A moment hierarchy for spins 3/2 and 5/2 on a ring of 4 linked triangles

Sites 1, 3, 4, 6, 7, 9, 10, 12 have spin s = 5/2; sites 2, 5, 8, 11 have spin s = 3/2. H = Σ J Sᵢ·Sⱼ over 16 bonds:
J = 2 on 1–12, 3–4, 6–7, 9–10
J = 1 on 1–2, 1–3, 2–3, 4–5, 4–6, 5–6, 7–8, 7–9, 8–9, 10–11, 10–12, 11–12
It has 4.3×10⁸ states and 8 site symmetries. Enclose its ground-state energy E₀.

Bounds are rounded outwards (lower ones down, upper ones up). Gaps and percentages come from the printed bounds.

Luttinger–Tisza. As a matrix, J + diag(μ) ⪰ 0 for μ = 3 on {1,3,4,6,7,9,10,12} and 1 on {2,5,8,11}. Then H + ½Σ μSᵢ² is a sum of squares, and E₀ ≥ −½Σ μ s(s+1) = −½(8×3×8.75 + 4×1×3.75) ≥ −112.500. With s² instead, unentangled states have ⟨H⟩ ≥ −79.500.

Or split H into solvable pieces and their symmetry images, and add up the minima. S(A) sums the spins on the sites A:
  0.5 S(1,2,3)² ≥ 0.5×(1/2)×(3/2) = 0.375; likewise S(4,5,6)², S(7,8,9)² and S(10,11,12)²
  2 S₁·S₁₂ ≥ −2×(5/2)×(5/2 + 1) = −17.5; likewise S₃·S₄, S₆·S₇ and S₉·S₁₀
Subtract the squares' s(s+1) terms, 4×8.75 + 2×3.75 = 42.5. So E₀ ≥ 4×0.375 − 4×17.5 − 42.5 = −111. Luttinger–Tisza's optimum would make 0.5 S(1,2,3)² ≈ 0.00, below its minimum.

From above, couple spins of sizes a and b to c (a ⊗ b → c), step by step. In a coupled state Sᵢ acts as gᵢS(A) (projection theorem), with g = 1 at first. Joining A to B adds the energy K times the product S(A)·S(B), where K = Σ J gᵢgⱼ over the bonds between them:
  Align S(3,5) to 4: g = 3/8 for s = 3/2 and 5/8 for s = 5/2.
  Align S(8,10) to 4: g = 3/8 for s = 3/2 and 5/8 for s = 5/2.
  S₆ with S₇, 5/2 ⊗ 5/2 → 0: product (0 − 8.75 − 8.75)/2 = −8.75, K = 2, energy −17.5.
  S(8,10) with S₉, 4 ⊗ 5/2 → 3/2: product (3.75 − 20 − 8.75)/2 = −12.5, K = 1×(3/8) + 2×(5/8) = 1.625, energy −20.3125; g scales by (20 − 12.5)/3.75 = 2 and −1.
  S(3,5) with S₄, 4 ⊗ 5/2 → 3/2: product (3.75 − 20 − 8.75)/2 = −12.5, K = 2×(5/8) + 1×(3/8) = 1.625, energy −20.3125; g scales by (20 − 12.5)/3.75 = 2 and −1.
  S₂ with S(3,4,5), 3/2 ⊗ 3/2 → 2: product (6 − 3.75 − 3.75)/2 = −0.75, K = 1×(5/4) = 1.25, energy −0.9375; g scales by 1/2 and 1/2.
  S(8,9,10) with S₁₁, 3/2 ⊗ 3/2 → 2: product (6 − 3.75 − 3.75)/2 = −0.75, K = 1×(5/4) = 1.25, energy −0.9375; g scales by 1/2 and 1/2.
  S(2,3,4,5) with S₁₂, 2 ⊗ 5/2 → 9/2: product (24.75 − 6 − 8.75)/2 = 5, K = 0, energy 0; g scales by (6 + 5)/24.75 = 4/9 and 5/9.
  S₁ with S(8,9,10,11), 5/2 ⊗ 2 → 9/2: product (24.75 − 8.75 − 6)/2 = 5, K = 0, energy 0; g scales by (8.75 + 5)/24.75 = 5/9 and 4/9.
  S(1,8,9,10,11) with S(2,3,4,5,12), 9/2 ⊗ 9/2 → 0: product (0 − 24.75 − 24.75)/2 = −24.75, K = 2×1×(2/9)×(5/9) + 2×1×(5/18)×(5/9) + 2×(5/9)×(5/9) = 95/81, energy −1045/36.
So E₀ ≤ −17.5 − 2×20.3125 − 2×0.9375 − 1045/36 = −3205/36, with S = 0.

Matrix-product states of spin 0 keeping 10, 30, 100 and 300 multiplets (8 s) certify E₀ ≤ −93.521, −94.750, −94.790 and −94.802. From below, minimize ⟨H⟩ over moments that obey ⟨O†O⟩ ≥ 0 for O in a growing span of operators, and two commutator conditions that any ground state meets. Quadratics are Sᵢ·Sⱼ, Sᵢ×Sⱼ and the symmetric traceless tensors SᵢᵃSⱼᵇ (also with i = j). Gaps are relative to the best trial energy, −94.802:
  the identity and the 12 spins, which is Luttinger–Tisza with the best μ (12 moments, <0.1 s): E₀ ≥ −112.500, gap 19%
  + quadratics on the 16 bonds (95 moments, <0.1 s): E₀ ≥ −96.884, gap 2.2%
  + quadratics on 32 pairs within distance 2 (210 moments, 0.2 s): E₀ ≥ −96.336, gap 1.6%
  + quadratics on all 66 pairs (321 moments, 0.4 s): E₀ ≥ −96.185, gap 1.5%
  + ⟨[H, Sᵢ·Sⱼ×Sₖ]⟩ = 0 (321 moments, 0.3 s): E₀ ≥ −96.173, gap 1.4%
  + ⟨[O†, [H, O]]⟩ ≥ 0 (321 moments, 0.9 s): E₀ ≥ −96.066, gap 1.3%
  + Sᵢ(Sⱼ·Sₖ) and Sᵢ·Sⱼ×Sₖ on connected sites (831 moments, 1 s): E₀ ≥ −95.443, gap 0.68%
So −7.9536 ≤ E₀/12 ≤ −7.9001. Entanglement gains at least −79.5 + 94.802 = 15.302, and the enclosure's width, 0.641, is 4.2% of that.

The quadratics gain 16.315 in reaching −96.185. That bound falls to −96.954 (5% of the gain lost) without Sᵢ·Sⱼ, falls to −109.008 (79% of the gain lost) without Sᵢ×Sⱼ and barely changes without the tensors.

Uncertified mean ⟨Sᵢ·Sⱼ⟩ in the last relaxation (trial state in brackets), for 50 of the 66 pairs:
  distance 1: −1.86 (−1.77) on 8 pairs like 1–2, −4.58 (−4.64) on 4 pairs like 1–3, −7.79 (−7.76) on 4 pairs like 1–12
  distance 2: 3.95 (4.00) on 8 pairs like 1–4, 1.51 (1.42) on 8 pairs like 1–11
  distance 3: −0.51 (0.33) on 8 pairs like 1–5, −3.09 (−3.98) on 4 pairs like 1–6
  distance 4: 3.02 (3.90) on 4 pairs like 1–7
  distance 5: −0.97 (0.86) on 2 pairs like 2–8
The pieces' gap of 17% arises as the trial state's unrounded correlations give 0.5 S(1,2,3)² ≈ 2.4 against 0.375 and 2 S₁·S₁₂ ≈ −15.5 against −17.5.

With ⟨H⟩ at most the trial energy, quadratics and commutators certify that in any ground state ⟨Sᵢ·Sⱼ⟩, averaged over the 8 pairs like 1–2, is in [−2.51, −1.2], out of [−5.25, 3.75]. Likewise S(S+1) ≤ 10.7, so the total spin is at most 2.